The lowest level of charges 7 and 3 in a plane at R = 0.051, by local energies

In atomic units and in the 2D continuum, one electron has h = −∇²/2 − 7/r₁ − 3/r₂, with the two centres fixed 0.051 apart. Bound its lowest energy E.

Final and intermediate bounds are rounded outwards (lower ones down, upper ones up), with their coefficients and those of P rounded in the safe direction. Gaps come from the printed bounds.

1. The united atom. Giving the centres 7/10 and 3/10 of the kinetic energy makes h an average of two atoms of charge 10, whose lowest level here has n = 1/2: E ≥ −10²/(1/2) = −200.

2. Separation. Put ξ = (r₁ + r₂)/0.051, η = (r₂ − r₁)/0.051, x = (1 − η)/2 and ψ = (ξ + c)^σ·e^(βη − pξ)P(x), with σ = 0.51/(2p) − 1/2. Then hψ/ψ + 2p²/0.051² = (GP/P − f)/(2r₁r₂), where y = 1/(ξ + c),
f = σ[2pc + σ − 2(p(c² − 1) + c(σ − 1/2))y + (σ − 1)(c² − 1)y²] and GP = x(1 − x)(4(p² − β²)P + 4βP′ − P″) + (1 − 2x)((β − 0.204)P − (1/2)P′).
By Barta's inequality, P > 0 and GP ≥ P·max f prove that h is at least −2p²/R², with R the distance between the centres. P comes from the power series, and a polynomial is nonnegative on [0, 1] if its coefficients' running sums are.
At p = 0.46, σ = 0.51/0.92 − 1/2 ≈ 0.054348, and c = 1.3 gives f ≤ 0.0680 + 0.0285y − 0.0354y² ≤ 0.0738 for 0 < y ≤ 1/2.3.
With β = 0.175, P = 1 − 0.206x + 0.151x² has GP − 0.0738P = 0.0002 − 0.0001232x + 0.0591058x² + 0.0557903x³ − 0.1093089x⁴, with running sums 0.0002, 0.0000768, 0.0591826, 0.1149729, 0.005664.
So E ≥ −2·0.46²/0.051² ≥ −162.707.
At p = 0.4558, σ = 0.51/0.9116 − 1/2 ≈ 0.059456, and c = 1.3 gives f ≤ 0.07400 + 0.03071y − 0.03858y² ≤ 0.08012 for 0 < y ≤ 1/2.3.
With β = 0.125, P = 1 − 0.3183x + 0.1665x² − 0.0131x³ + 0.0069x⁴ has GP − 0.08012P = 0.00003 + 0.000212456x − 0.000017624448x² + 0.000317330688x³ + 0.002657057024x⁴ + 0.0026604912x⁵ − 0.005302750464x⁶, with running sums 0.00003, 0.000242456, 0.000224831552, 0.00054216224, 0.003199219264, 0.005859710464, 0.00055696.
So E ≥ −2·0.4558²/0.051² ≥ −159.750.

3. The reverse inequality. If GP ≤ fP everywhere, ψ is a trial state with energy at most −2p²/0.051². With c = 1.3, p = 0.4519 gives f ≥ 0.079662 + 0.032736y − 0.041505y² ≥ 0.07966.
With β = 0.125, P = 1 − 0.31732x + 0.16225x² − 0.01329x³ + 0.00627x⁴ − 0.00012x⁵ has GP − 0.07966P = −0.0000295688x − 0.0000203359008x² − 0.0000651498092x³ − 0.0000189965976x⁴ − 0.0000751279536x⁵ − 0.0045392848716x⁶ + 0.0000905225328x⁷, with running sums 0, −0.0000295688, −0.0000499047008, −0.00011505451, −0.0001340511076, −0.0002091790612, −0.0047484639328, −0.0046579414.
So E ≤ −2·0.4519²/0.051² ≤ −157.026.

Result: −159.750 ≤ E ≤ −157.026. Relative to the trial state's total binding, 157.026, the gaps are 27.4% (united atom), 3.6% (P of degree 2) and 1.7% (P of degree 4). Numerical separation gives −159.548 (uncertified), 0.202 above the lower bound and 2.522 below the upper. At p = 0.4558, the best functions of ξ and η would have max f ≈ 0.079924 and min GP/P ≈ 0.080490 (uncertified), where the proof has 0.08012 for both.
With the centres' own energy 21/0.051, the total lies between 252.014 and 254.739, at least 350.014 above the separated limit −98.

Second case. One electron has h = −∇²/2 − 7/r₁ − 3/r₂, with the two centres fixed 0.1 apart.

1. The united atom. As in the last case.

2. Separation. Put ξ = (r₁ + r₂)/0.1, η = (r₂ − r₁)/0.1, x = (1 − η)/2 and ψ = (ξ + c)^σ·e^(βη − pξ)P(x), with σ = 1/(2p) − 1/2. Then hψ/ψ + 2p²/0.1² = (GP/P − f)/(2r₁r₂), where y = 1/(ξ + c),
f = σ[2pc + σ − 2(p(c² − 1) + c(σ − 1/2))y + (σ − 1)(c² − 1)y²] and GP = x(1 − x)(4(p² − β²)P + 4βP′ − P″) + (1 − 2x)((β − 0.4)P − (1/2)P′).
At p = 0.85, σ = 1/1.7 − 1/2 ≈ 0.088235, and c = 1 gives f ≤ 0.158 + 0.073y ≤ 0.195 for 0 < y ≤ 1/2.
With β = 0.4, P = 1 − 0.4x + 0.4x² has GP − 0.195P = 0.005 + 0.088x + 0.292x² + 0.52x³ − 0.9x⁴, with running sums 0.005, 0.093, 0.385, 0.905, 0.005.
So E ≥ −2·0.85²/0.1² = −144.5.
At p = 0.8224, σ = 1/1.6448 − 1/2 ≈ 0.10798, and c = 1.18 gives f ≤ 0.22123 + 0.03021y − 0.03779y² ≤ 0.22727 for 0 < y ≤ 1/2.18.
With β = 0.3, P = 1 − 0.6546x + 0.4398x² − 0.0741x³ + 0.0493x⁴ has GP − 0.22727P = 0.00003 + 0.000077982x + 0.000492349616x² − 0.000399604424x³ + 0.055961467144x⁴ + 0.062638292736x⁵ − 0.115626595072x⁶, with running sums 0.00003, 0.000107982, 0.000600331616, 0.000200727192, 0.056162194336, 0.118800487072, 0.003173892.
So E ≥ −2·0.8224²/0.1² ≥ −135.269.
At p = 0.8211, σ = 1/1.6422 − 1/2 ≈ 0.10894, and c = 1.18 gives f ≤ 0.22297 + 0.03035y − 0.03809y² ≤ 0.22902 for 0 < y ≤ 1/2.18.
With β = 0.3, P = 1 − 0.6581x + 0.4351x² − 0.0767x³ + 0.0469x⁴ + 0.0011x⁵ + 0.0032x⁶ has GP − 0.22902P = 0.00003 + 0.000228902x + 0.000150763196x² − 0.000391623712x³ + 0.000134056088x⁴ + 0.001229133824x⁵ + 0.023780741528x⁶ − 0.017492676236x⁷ − 0.007477826688x⁸, with running sums 0.00003, 0.000258902, 0.000409665196, 0.000018041484, 0.000152097572, 0.001381231396, 0.025161972924, 0.007669296688, 0.00019147.
So E ≥ −2·0.8211²/0.1² ≥ −134.842.

3. The reverse inequality. If GP ≤ fP everywhere, ψ is a trial state with energy at most −2p²/0.1². With c = 1.18, p = 0.8174 gives f ≥ 0.227943 + 0.030705y − 0.038934y² ≥ 0.22794.
With β = 0.3, P = 1 − 0.6558x + 0.4283x² − 0.0763x³ + 0.0449x⁴ + 0.0005x⁵ + 0.0027x⁶ + 0.0003x⁷ has GP − 0.22794P = −0.00004 − 0.000025908x − 0.000441830032x² − 0.000159913536x³ + 0.000442147216x⁴ − 0.000020359952x⁵ − 0.003473592176x⁶ + 0.003309274288x⁷ − 0.008010170496x⁸ − 0.000693771312x⁹, with running sums −0.00004, −0.000065908, −0.000507738032, −0.000667651568, −0.000225504352, −0.000245864304, −0.00371945648, −0.000410182192, −0.008420352688, −0.009114124.
So E ≤ −2·0.8174²/0.1² ≤ −133.628.

Result: −134.842 ≤ E ≤ −133.628. Relative to the trial state's total binding, 133.628, the gaps are 49.7% (united atom), 8.1% (P of degree 2), 1.2% (P of degree 4) and 0.91% (P of degree 6). Numerical separation gives −134.752 (uncertified). At p = 0.8211, the best functions of ξ and η would have max f ≈ 0.228903 and min GP/P ≈ 0.229456 (uncertified), where the proof has 0.22902 for both.
With the centres' own energy 21/0.1, the total lies between 75.158 and 76.372, at least 173.158 above the separated limit −98.